Bounds on the spin states of two spin-1 ions joined by a ligand at 150°

The cluster has six orbitals and eight electrons, with model parameters in eV:
- ions A and B: orbitals d₁ and d₂ at ε = −3.4; U = 4, J = 0.8
- ligand L: orbitals x and y at ε = −8; U = 4, J = 0.8
Each atom has Σ εᵢnᵢ + U Σ nᵢ↑nᵢ↓, plus Kanamori's (U − 5J/2)nᵢnⱼ − 2J Sᵢ·Sⱼ + J(c†ᵢ↑c†ᵢ↓cⱼ↓cⱼ↑ + h.c.) for each pair of its orbitals. The hopping −t Σσ (c†ᵢσ cⱼσ + h.c.) has t = 1.16 for A(d₁)–L(x); t = −1.16 for B(d₁)–L(x); t = 0.31 for A(d₁)–L(y) and B(d₁)–L(y).

E(S) is this finite model's lowest energy with total spin S, measured from −26.4 eV, the rounded minimum without hopping. Which spin is lowest, and how much of the Hilbert space does a proof need?

Bounds are rounded outwards (lower ones down, upper ones up, after a tiny safety margin that can shift even round values). Unless stated otherwise, differences and percentages come from the printed numbers.

Write n(s) for an atom with n electrons and spin s. The atomic multiplets used below are
- A and B: 1(1/2) at −3.4; 2(1) at −5.2; 2(0) at −3.6; 3(1/2) at −2.2
- L: 2(1) at −14.4; 2(0) at −12.8 and −11.2; 3(1/2) at −16; 4(0) at −16

Sort the states of spin S into classes by the multiplet on each atom, merging classes that differ by a symmetry of the bond pattern. If a state's parts have lengths xₖ, then ⟨H⟩ ≥ Σ fₖxₖ² − 2Σ τₖₗxₖxₗ, where fₖ is class k's atomic energy and τₖₗ, for l < k, is the norm of the hopping between two classes. So this comparison matrix's lowest eigenvalue bounds E(S) from below. H also conserves the parity of the electron count in each of {A(d₁), L(x), L(y), B(d₁)}, A(d₂) and B(d₂), so each parity sector can have its own matrix, and E(S) is at least the least of their bounds. Numerically a lowest state lies in (even, odd, odd) for S = 0, 1 and 2. There the matrix has eight classes for S = 0, eight classes for S = 1 and three classes for S = 2.

class | A L B | f | τ to earlier rows, S = 0 | τ to earlier rows, S = 1 | τ to earlier rows, S = 2 | x² at the bound, S = 0 | true weight
1 | 2(1) 4(0) 2(1) | 0 | – | – | – | 0.732 | 0.761
2 | 2(1) 4(0) 2(0) | 1.6 | no such state | – | no such state | – | –
3 | 3(1/2) 3(1/2) 2(1) | 3 | 1.70 to 1 | 1.70 to 1, 1.20 to 2 | 1.70 to 1 | 0.232 | 0.215
4 | 2(0) 4(0) 2(0) | 3.2 | – | no such state | no such state | 0.0007 | 0.0002
5 | 3(1/2) 3(1/2) 2(0) | 4.6 | 1.70 to 4 | 1.20 to 2 | no such state | 0.004 | 0.002
6 | 3(1/2) 4(0) 1(1/2) | 4.8 | 1.47 to 3, 0.849 to 5 | 1.47 to 3, 0.849 to 5 | no such state | 0.018 | 0.013
7 | 3(1/2) 2(1) 3(1/2) | 7.6 | 0.849 to 3, 1.47 to 5 | 1.47 to 3, 1.20 to 5 | 1.70 to 3 | 0.003 | 0.0004
8 | 3(1/2) 2(0) 3(1/2) | 9.2 | 1.47 to 3, 0.849 to 5 | 1.47 to 3, 0.849 to 5 | no such state | 0.006 | 0.005
9 | 3(1/2) 2(0) 3(1/2) | 10.8 | 1.47 to 3, 0.849 to 5 | 1.47 to 3, 0.849 to 5 | no such state | 0.004 | 0.003

With their entries unrounded, the matrices' lowest eigenvalues are at least −0.956, −1.195 and −0.828. Next, keep all states below a cut in f. Alone they give an upper bound. Keeping their coupling to the rest, whose own block is replaced by floors from its comparison matrix, gives a lower bound. For S = 0 the cuts keep 1, 1, 41, 72 and 96 of 105 states. The last row is a verified diagonalization, and the others took 0.4 s in all.

method | E(0) | E(1) | E(2)
classes by charge alone | ≥ −1.715 | ≥ −1.428 | ≥ −0.856
classes by multiplet | ≥ −1.033 | ≥ −1.495 | ≥ −0.856
classes by multiplet and parity | ≥ −0.956 | ≥ −1.195 | ≥ −0.828
cut at 1 eV | [−0.956, 0.001] | [−1.195, 0.001] | [−0.828, 0.001]
cut at 3 eV | [−0.956, 0.001] | [−1.195, 0.001] | [−0.828, 0.001]
cut at 6 eV | [−0.902, −0.820] | [−0.867, −0.803] | [−0.782, −0.765]
cut at 10 eV | [−0.902, −0.868] | [−0.867, −0.841] | [−0.782, −0.781]
cut at 16 eV | [−0.902, −0.901] | [−0.867, −0.866] | [−0.782, −0.781]
all states | [−0.9018, −0.9017] | [−0.8666, −0.8665] | [−0.7815, −0.7814]

For S = 0 the multiplet bound in the sector shown misses the last row's upper end by 0.0543 eV, or 6.0% of |E(0)|, which measures the gain from hopping. Making the true state's couplings between classes all negative accounts for 1% of the unrounded slack; that part is interference around loops of classes. Finer classes needn't help: for S = 1, splitting the charge classes by multiplet lowers the bound. The ground state is a singlet, and the triplet is 35.1 to 35.3 meV higher. Given its upper bound, the rows down to the cut at 6 eV already exclude the other spins shown. Comparing the bounds by multiplet and parity with each other would wrongly favour S = 1. Successive intervals from S = 0 are in the ratio 1 : 2.42, where a Heisenberg coupling gives 1 : 2 and pure double exchange gives equal ones.

With every hopping scaled, the bound by multiplet and parity and a numerical eigenvector give these brackets.

factor | E(0) | E(1) | E(2) | width/|E(0)|
0.25 | [−0.06010, −0.05980] | [−0.0615, −0.0595] | [−0.05937, −0.05902] | 0.50%
0.5 | [−0.2405, −0.2361] | [−0.262, −0.232] | [−0.2298, −0.2251] | 1.9%
1.5 | [−2.091, −1.898] | [−2.706, −1.815] | [−1.646, −1.506] | 10%
2 | [−3.521, −3.120] | [−4.476, −3.015] | [−2.589, −2.319] | 13%